Bounds on the spin states of ions of spin 1/2 and 1 joined by a ligand at 135°

The cluster has five orbitals and seven electrons, with model parameters in eV:
- ion A: orbital d₁ at ε = 0; U = 3
- ligand L: orbitals x and y at ε = −6; U = 3, J = 0.6
- ion B: orbitals d₁ and d₂ at ε = −2; U = 3, J = 0.5
Each atom has Σ εᵢnᵢ + U Σ nᵢ↑nᵢ↓, plus Kanamori's (U − 5J/2)nᵢnⱼ − 2J Sᵢ·Sⱼ + J(c†ᵢ↑c†ᵢ↓cⱼ↓cⱼ↑ + h.c.) for each pair of its orbitals. The hopping −t Σσ (c†ᵢσ cⱼσ + h.c.) has t = 1.39 for A(d₁)–L(x); t = −1.39 for B(d₁)–L(x); t = 0.57 for A(d₁)–L(y) and B(d₁)–L(y).

E(S) is this finite model's lowest energy with total spin S, measured from −14.5 eV, the rounded minimum without hopping. Which spin is lowest, and how much of the Hilbert space does a proof need?

Bounds are rounded outwards (lower ones down, upper ones up, after a tiny safety margin that can shift even round values). Unless stated otherwise, differences and percentages come from the printed numbers.

Write n(s) for an atom with n electrons and spin s. The atomic multiplets used below are
- A: 0(0) at 0; 1(1/2) at 0; 2(0) at 3
- L: 2(1) at −10.8; 2(0) at −9.6 and −8.4; 3(1/2) at −12; 4(0) at −12
- B: 1(1/2) at −2; 2(1) at −2.5; 2(0) at −1.5; 3(1/2) at 0.5

Sort the states of spin S into classes by the multiplet on each atom. If a state's parts have lengths xₖ, then ⟨H⟩ ≥ Σ fₖxₖ² − 2Σ τₖₗxₖxₗ, where fₖ is class k's atomic energy and τₖₗ, for l < k, is the norm of the hopping between two classes. So this comparison matrix's lowest eigenvalue bounds E(S) from below. H also conserves the parity of the electron count in each of {A(d₁), L(x), L(y), B(d₁)} and B(d₂), so each parity sector can have its own matrix, and E(S) is at least the least of their bounds. Numerically a lowest state lies in (even, odd) for S = 1/2 and 3/2. There the matrix has 10 classes for S = 1/2 and four classes for S = 3/2.

class | A L B | f | τ to earlier rows, S = 1/2 | τ to earlier rows, S = 3/2 | x² at the bound, S = 1/2 | true weight
1 | 1(1/2) 4(0) 2(1) | 0 | – | – | 0.396 | 0.644
2 | 1(1/2) 4(0) 2(0) | 1 | – | no such state | 0.114 | 0.007
3 | 0(0) 4(0) 3(1/2) | 3 | – | no such state | 0.045 | 0.022
4 | 1(1/2) 3(1/2) 3(1/2) | 3 | 1.50 to 1, 1.50 to 2, 2.12 to 3 | 1.50 to 1 | 0.245 | 0.150
5 | 2(0) 3(1/2) 2(1) | 3 | 1.50 to 1 | 1.50 to 1 | 0.106 | 0.136
6 | 2(0) 4(0) 1(1/2) | 3.5 | 1.84 to 5 | no such state | 0.020 | 0.016
7 | 2(0) 3(1/2) 2(0) | 4 | 1.50 to 2, 1.06 to 6 | no such state | 0.029 | 0.005
8 | 2(0) 2(1) 3(1/2) | 7.2 | 1.50 to 4, 0.751 to 5, 1.30 to 7 | 1.50 to 4, 1.50 to 5 | 0.017 | 0.001
9 | 2(0) 2(0) 3(1/2) | 8.4 | 1.50 to 4, 1.30 to 5, 0.751 to 7 | no such state | 0.016 | 0.012
10 | 2(0) 2(0) 3(1/2) | 9.6 | 1.50 to 4, 1.30 to 5, 0.751 to 7 | no such state | 0.012 | 0.007

With their entries unrounded, the matrices' lowest eigenvalues are at least −1.961 and −1.224. Next, keep all states below a cut in f. Alone they give an upper bound. Keeping their coupling to the rest, whose own block is replaced by floors from its comparison matrix, gives a lower bound. For S = 1/2 the cuts keep 1, 4, 24 and 37 of 40 states. The last row is a verified diagonalization, and the others took 0.1 s in all.

method | E(1/2) | E(3/2)
classes by charge alone | ≥ −2.228 | ≥ −1.254
classes by multiplet | ≥ −2.449 | ≥ −1.254
classes by multiplet and parity | ≥ −1.961 | ≥ −1.224
cut at 1 eV | [−1.961, 0.001] | [−1.224, 0.001]
cut at 3 eV | [−1.961, 0.001] | [−1.224, 0.001]
cut at 6 eV | [−1.383, −1.206] | [−1.164, −1.100]
cut at 10 eV | [−1.383, −1.382] | [−1.164, −1.163]
all states | [−1.3830, −1.3829] | [−1.1638, −1.1637]

For S = 1/2 the multiplet bound in the sector shown misses the last row's upper end by 0.5781 eV, or 42% of |E(1/2)|, which measures the gain from hopping. Making the true state's couplings between classes all negative accounts for 1% of the unrounded slack; that part is interference around loops of classes. Finer classes needn't help: for S = 1/2, splitting the charge classes by multiplet lowers the bound. The ground state is a doublet, and the quartet is 219.1 to 219.3 meV higher. Given its upper bound, the rows down to classes by charge alone already exclude the other spin shown.

With every hopping scaled, the bound by multiplet and parity and a numerical eigenvector give these brackets.

factor | E(1/2) | E(3/2) | width/|E(1/2)|
0.25 | [−0.0982, −0.0934] | [−0.09239, −0.09181] | 5.1%
0.5 | [−0.439, −0.367] | [−0.3524, −0.3451] | 20%
1.5 | [−4.203, −2.844] | [−2.363, −2.203] | 48%
2 | [−6.943, −4.586] | [−3.635, −3.356] | 51%